Vibrational levels v = 0 to 5 of ¹⁰B³⁵Cl

The ³Π state of ¹⁰B³⁵Cl, not rotating and with electron spin ignored, is modelled in cm⁻¹ on the whole line by

H = −7.017 d²/dx² + V, V = 31610y² + 1100y³ + 700y⁴ − 400y⁵ + 600y⁶, y = 1 − e⁻ˣ < 1.

Here x = 1.8(r − 1.708) for a bond length r in Å, and the reduced mass 7.7841 u gives the kinetic coefficient K = 7.017. V was fitted to CCSD(T)/def2-TZVPP energies from 1.48 to 2.11 Å (rms error 2 cm⁻¹ about its unrounded minimum) and made to keep a single well outside that range; the rounded numbers define H.

Enclose the eigenvalues E₀ < … < E₅. Could a single Morse curve have these 6 levels? All claims are about this model, not about experiment.

Bounds, including derived ones and any figure marked "at least", are rounded outwards (lower ones down, upper ones up). Unless stated otherwise, widths and differences come from the printed numbers.

A lower bound on E₅ from a trial function needs one on E₆ first. The Morse curve M = 31700(y + 0.003)² − 34 lies under V, since V − M ≈ 33.71 − 190.2y − 90y² + 1100y³ + 700y⁴ − 400y⁵ + 600y⁶ is never negative for y ≤ 1 (Sturm's theorem). Its levels, 946.0984(v + ½) − 7.017(v + ½)² − 34, are lower bounds by the min–max principle: E₀ ≥ 437.2, E₁ ≥ 1369.3, E₂ ≥ 2287.3, E₃ ≥ 3191.3, E₄ ≥ 4081.3, E₅ ≥ 4957.2 and E₆ ≥ 5819.1.

As trial functions take φ_v = exp(−(66.9 − v)x − 67.3e⁻ˣ) L_v^(133.8 − 2v)(134.6e⁻ˣ), with L a Laguerre polynomial. They are the eigenfunctions of a Morse curve close to 31782(y + 0.00149)², and their mean energies ε and variances σ² are rational. Kato's inequalities, ε − σ²/(β − ε) ≤ E_v ≤ ε + σ²/(ε − α) for E_(v−1) ≤ α < ε < β ≤ E_(v+1), pass each level's best bound so far to its neighbour. Going down, the first step is 4985.9391 − 215.69/(5819.1 − 4985.9391) for E₅. Going up from E₀ ≤ 469.429, the first step is 1398.4549 + 87.21/929.0259 for E₁.

v | ε | σ² | lower | upper
0 | 469.4284 | 42.01 | 469.383 | 469.429
1 | 1398.4549 | 87.21 | 1398.359 | 1398.549
2 | 2314.6283 | 81.10 | 2314.538 | 2314.717
3 | 3217.9398 | 71.23 | 3217.859 | 3218.019
4 | 4108.3799 | 102.10 | 4108.263 | 4108.495
5 | 4985.9391 | 215.69 | 4985.680 | 4986.185

Lehmann's method uses all functions at once: if (H − λ)(H − 5819.1) is negative on a j-dimensional space, at least j levels lie between λ and 5819.1, and as at most 6 lie below that, E_(6−j) > λ. Take exp(−(61.9 + k)x − 67.3e⁻ˣ) for k = 0, …, N − 1, which span φ₀ to φ₅ at N = 6. With Ritz values from above, the widths, in parts per million of the fundamental (929.1 cm⁻¹), are as follows. The first row is the table above, and the others are taken before rounding. Only the first row's time includes optimizing the exponents.

functions | E₀ | E₁ | E₂ | E₃ | E₄ | E₅ | time
one each | 50 | 200 | 190 | 170 | 250 | 540 | 600 ms
N = 6 | <0.001 | 0.041 | 1.9 | 21 | 50 | 230 | 7 ms
N = 10 | <0.001 | <0.001 | <0.001 | <0.001 | 0.0014 | 1.2 | 10 ms
N = 14 | <0.001 | <0.001 | <0.001 | <0.001 | <0.001 | <0.001 | 20 ms

For v = 2, ε is provably below E_v (by 0.011), so the mean alone would have been a false upper bound. The best of these enclosures for ¹⁰B³⁵Cl, rounded outwards, are:

v | E_v | E_v − 2E_(v−1) + E_(v−2)
0 | [469.38604, 469.38605] | –
1 | [1398.45204, 1398.45205] | –
2 | [2314.63938, 2314.63939] | [−12.87868, −12.87864]
3 | [3217.93971, 3217.93972] | [−12.88703, −12.88699]
4 | [4108.34391, 4108.34392] | [−12.89615, −12.89611]
5 | [4985.84219, 4985.84220] | [−12.90594, −12.90590]

A Morse spectrum has equal second differences, so these levels are not one. Extrapolating it from the lowest three gives 10E₂ − 15E₁ + 6E₀ for v = 5. That lies in [4985.92929, 4985.92960], and is too high by at least 0.087 cm⁻¹.

Gaps and ratios use the printed bounds unless stated. Intermediate decimals and uncertified values are each rounded from full precision.